The spectral gap from a supersymmetric partner

(a) On the line let W = 2 tanh³x + tanh x − 3/4 and H₋ = −d²/dx² + W² − W′. Bound the gap Δ above its ground state.
(b) As in (a), with W = 2 tanh³x + 3 tanh x − 3/4.

Bounds are rounded outwards (lower ones down, upper ones up). Percentages come from the rounded numbers as printed.

(a) With Q = d/dx + W, H₋ = Q†Q annihilates the normalizable exp(−∫W). QQ† has the same spectrum without that zero, so Δ is the lowest level of H = QQ† = −d²/dx² + V, with V = W² + W′. Put t = tanh x ∈ (−1, 1), so that t′ = 1 − t² and V = 4t⁶ − 2t⁴ − 3t³ + 6t² − 3t/2 + 25/16, which tends to 225/16 on the left and 81/16 on the right.

The Bakry–Émery bound Δ ≥ inf 2W′ says nothing, as 2W′ = −12t⁴ + 10t² + 2 gets down to 0.

For real w(x), integrating ‖ψ′ + wψ‖² by parts gives H = A†A + U, with A = d/dx + w and U = V + w′ − w². As A†A ≥ 0, Δ ≥ inf U, and a number lies under U if the difference can be written with no negative term.

With w = at, U = 4t⁶ − 2t⁴ − 3t³ + (−a² − a + 6)t² − 3t/2 + a + 25/16, and inf U is largest near a = 1.03. For w = t,
  w′ = 1 − t² and w² = t²
  U = 4t⁶ − 2t⁴ − 3t³ + 4t² − 3t/2 + 41/16
  U − 19/8 = 4t⁶ − 2t⁴ − 3t³ + 4t² − 3t/2 + 3/16 = (t − 1/2)²[(t − 1/3)²[4(t + 5/6)² + 11/9] + (t − 29/54)² + 25/1458] ≥ 0
so Δ ≥ 19/8 = 2.375.

With w = bt + a, U = 4t⁶ − 2t⁴ − 3t³ + (−b² − b + 6)t² − (2ab + 3/2)t − a² + b + 25/16, and inf U is largest near a = −0.587 and b = 1.71. For w = 33t/20 − 11/20,
  w′ = 33/20 − 33t²/20 and w² = 1089t²/400 − 363t/200 + 121/400
  U = 4t⁶ − 2t⁴ − 3t³ + 651t²/400 + 63t/200 + 291/100
  U − 7347/2560 = (t − 3/4)²[4t²(t + 3/4)² + (5/2)(t + 3/20)² + 3/200] + 3t²/320 ≥ 0
so Δ ≥ 7347/2560 > 2.8699.

No orthogonality is needed for an upper bound on the partner. Take ψ = φ = e^(3x/4) sech²x, so that ψ′/φ = 3/4 − 2t. Averaging over the normalized φ², (n + 4)⟨tⁿ⁺¹⟩ = n⟨tⁿ⁻¹⟩ + (3/2)⟨tⁿ⟩, so ⟨t⟩ = 3/8, ⟨t²⟩ = 5/16, ⟨t³⟩ = 13/64, ⟨t⁴⟩ = 159/896 and ⟨t⁶⟩ = 3471/28672. Then
  kinetic = ⟨4t² − 3t + 9/16⟩ = 5/4 − 9/8 + 9/16 = 11/16
  potential = ⟨4t⁶ − 2t⁴ − 3t³ + 6t² − 3t/2 + 25/16⟩ = 3471/7168 − 159/448 − 39/64 + 15/8 − 9/16 + 25/16 = 17167/7168
and Δ ≤ 11/16 + 17167/7168 = 22095/7168 < 3.0825.

So 2.8699 ≤ Δ ≤ 3.0825, a gap of 6.9% of Δ itself. Numerically (uncertified) Δ ≈ 3.07683. On the same scale the lower bounds 2.3750 and 2.8699 miss it by 23% and 6.7%, and the upper by 0.18%.

(b) Put t = tanh x ∈ (−1, 1), so that t′ = 1 − t² and V = 4t⁶ + 6t⁴ − 3t³ + 12t² − 9t/2 + 57/16, which tends to 529/16 on the left and 289/16 on the right.

The Bakry–Émery bound Δ ≥ inf 2W′ says nothing, as 2W′ = −12t⁴ + 6t² + 6 gets down to 0.

With w = at, U = 4t⁶ + 6t⁴ − 3t³ + (−a² − a + 12)t² − 9t/2 + a + 57/16, and inf U is largest near a = 2.26. For w = 2t,
  w′ = 2 − 2t² and w² = 4t²
  U = 4t⁶ + 6t⁴ − 3t³ + 6t² − 9t/2 + 89/16
  U − 37/8 = 4t⁶ + 6t⁴ − 3t³ + 6t² − 9t/2 + 15/16 = (27/5)(t − 5/12)² + (15/4)t²(t − 2/5)² + 4t⁶ + 9t⁴/4 ≥ 0
so Δ ≥ 37/8 = 4.625.

With w = bt + a, U = 4t⁶ + 6t⁴ − 3t³ + (−b² − b + 12)t² − (2ab + 9/2)t − a² + b + 57/16, and inf U is largest near a = −0.762 and b = 3.23. For w = 13t/4 − 3/4,
  w′ = 13/4 − 13t²/4 and w² = 169t²/16 − 39t/8 + 9/16
  U = 4t⁶ + 6t⁴ − 3t³ − 29t²/16 + 3t/8 + 25/4
  U − 193/32 = 4t⁶ + 6t⁴ − 3t³ − 29t²/16 + 3t/8 + 7/32 = (t − 1/2)²[4t²(t + 1/2)² + 8(t + 5/16)² + 3/32] + t²/16 ≥ 0
so Δ ≥ 193/32 > 6.031.

Take ψ = φ = e^(3x/4) (sech x)^(7/2), so that ψ′/φ = 3/4 − 7t/2. Averaging over the normalized φ², (n + 7)⟨tⁿ⁺¹⟩ = n⟨tⁿ⁻¹⟩ + (3/2)⟨tⁿ⟩, so ⟨t⟩ = 3/14, ⟨t²⟩ = 37/224, ⟨t³⟩ = 101/1344, ⟨t⁴⟩ = 109/1792 and ⟨t⁶⟩ = 2563/86016. Then
  kinetic = ⟨49t²/4 − 21t/4 + 9/16⟩ = 259/128 − 9/8 + 9/16 = 187/128
  potential = ⟨4t⁶ + 6t⁴ − 3t³ + 12t² − 9t/2 + 57/16⟩ = 2563/21504 + 327/896 − 101/448 + 111/56 − 27/28 + 57/16 = 104059/21504
and Δ ≤ 187/128 + 104059/21504 < 6.300.

So 6.031 ≤ Δ ≤ 6.300, a gap of 4.3% of Δ itself. Numerically (uncertified) Δ ≈ 6.2940. On the same scale the lower bounds 4.625 and 6.031 miss it by 27% and 4.2%, and the upper by 0.095%.